Effective mass along ∇z from the ground state's density, in a hexagonal lattice with space group P6₃cm

In the infinite continuum, H = −∇² + (∇²√ρ)/√ρ has ground state √ρ, where

ρ = 1 − 0.3 C₁ + 0.2 C₂
C₁ = [cos x + cos y + cos(x − y)] sin 2z
C₂ = [sin(2x − y) − sin(x − 2y) − sin(x + y)] sin z

The coordinates are the phases of the reciprocal basis vectors, in which ∇² = ∂x² + ∂x∂y + ∂y² + 0.5∂z². For small k along ∇z the lowest band is φ|k|². Bound φ = m/m*, which is also a mean-field condensate's superfluid fraction at this density.

Bounds are rounded outwards (lower ones down, upper ones up). Percentages come from the printed numbers.

For periodic u, the state √ρ exp(iκ(z + u)) has energy κ²J, where J = ⟨ρ|∇(z + u)|²⟩ is a mean over the cell. The best u is exact to order κ², so φ = min J/0.5. Subdividing the cell proves 0.09 ≤ ρ ≤ 1.91, so φ ≥ 0.09. By Cauchy–Schwarz, any conserved current also gives a lower bound. A uniform one gives φ ≥ 1/⟨1/ρ⟩ ≥ 0.87, and straight streamlines (Leggett) the mean of each line's harmonic mean, φ ≥ 0.88. At fixed z, ρ averages to 1, so no u(z) improves on φ ≤ 1.

Any u has a residual r = ∇·ρ∇(z + u), and correcting it would lower J by exactly ⟨r (−∇·ρ∇)⁻¹ r⟩. Replacing ρ there by its extremes puts the minimum between J − R/0.09 and J − R/1.91, where R = ⟨r (−∇²)⁻¹ r⟩. These twelve waves are needed, with −∇²f = tf:

wave | t | mean square
f₁ = [cos x + cos y + cos(x − y)] cos 2z | 3 | 3/4
f₂ = [sin(2x − y) − sin(x − 2y) − sin(x + y)] cos z | 3.5 | 3/4
f₃ = sin 2z | 2 | 1/2
f₄ = [cos(2x − y) + cos(x − 2y) + cos(x + y)] sin 2z | 5 | 3/4
f₅ = [sin(3x − 2y) + sin(3x − y) − sin(2x − 3y) − sin(2x + y) − sin(x − 3y) − sin(x + 2y)] sin z | 7.5 | 3/2
f₆ = sin 4z | 8 | 1/2
f₇ = [cos x + cos y + cos(x − y)] sin 4z | 9 | 3/4
f₈ = [cos 3x + cos 3y + cos(3x − 3y)] sin 2z | 11 | 3/4
f₉ = [cos(2x − y) + cos(x − 2y) + cos(x + y)] sin 4z | 11 | 3/4
f₁₀ = [sin(3x − 2y) + sin(3x − y) − sin(2x − 3y) − sin(2x + y) − sin(x − 3y) − sin(x + 2y)] sin 3z | 11.5 | 3/2
f₁₁ = [cos 2x + cos 2y + cos(2x − 2y)] sin 4z | 12 | 3/4
f₁₂ = [cos(4x − 2y) + cos(2x − 4y) + cos(2x + 2y)] sin 2z | 14 | 3/4

∇z·∇C₁ = f₁ and ∇z·∇C₂ = 0.5 f₂. So u = 0 has r = −0.3 f₁ + 0.1 f₂ and R = 0.3²×(3/4)/3 + 0.1²×(3/4)/3.5 ≈ 0.02464, giving 0.452 ≤ φ ≤ 0.975, which gains nothing from below. Next vary u in f₁ and f₂.

−∇·(C₁∇f₁) = 3 f₆ + (9/4) f₇ + (11/4) f₉ + (3/2) f₁₁
−∇·(C₂∇f₁) = −(7/8) f₅ + (11/8) f₁₀
−∇·(C₁∇f₂) = f₅ + (3/2) f₁₀
−∇·(C₂∇f₂) = (3/4) f₃ − (5/4) f₄ + (11/4) f₈ − (7/4) f₁₂

With coefficients c₁ and c₂, J = 0.5 + 0.45 c₁ − 0.15 c₂ + 2.25 c₁² + 2.625 c₂². Near its minimum, u = −0.1 f₁ + 0.03 f₂ has J ≈ 0.4754 and
r = −0.005 f₂ − 0.0045 f₃ + 0.0075 f₄ − 0.0085 f₅ − 0.09 f₆ − 0.0675 f₇ − 0.0165 f₈ − 0.0825 f₉ + 0.041 f₁₀ − 0.045 f₁₁ + 0.0105 f₁₂.
Then R ≈ 0.001754 (its largest parts being 29% from f₆, 26% from f₉ and 22% from f₇), so 0.911 ≤ φ ≤ 0.949. The best u has the symmetry of ∇z·∇ρ, and all such waves up to a cutoff give:

symmetrized waves in u | J/0.5 ≤ | φ ≥ | φ ≤ | width/(1 − φ) | time
8 with t ≤ 3.5 | 0.951 | 0.912 | 0.949 | 69% | 0.9 ms
20 with t ≤ 8 | 0.950 | 0.921 | 0.949 | 52% | 0.9 ms
47 with t ≤ 15.5 | 0.9469 | 0.9411 | 0.9466 | 10% | 1 ms
105 with t ≤ 28 | 0.9463 | 0.9449 | 0.9462 | 2.4% | 2 ms
235 with t ≤ 50 | 0.94608 | 0.94577 | 0.94607 | 0.56% | 5 ms
521 with t ≤ 87 | 0.946031 | 0.946000 | 0.946030 | 0.056% | 17 ms

So 1.057048 ≤ m*/m ≤ 1.057083. Second order in ρ − 1 gives 1 − 0.02464/0.5, which is provably too high, by about 8.7% of 1 − φ. Along ∇x, φ lies in [0.9744, 0.9745], so that direction is lighter.

Changing the modulation gives:

ρ | second order | certified φ
1 − 0.15 C₁ + 0.1 C₂ | 0.9877 | [0.9874, 0.9875]
1 + 0.2 C₂ | 0.9957 | [0.9956, 0.9957]
1 − 0.3 C₁ | 0.9550 | [0.9509, 0.9510]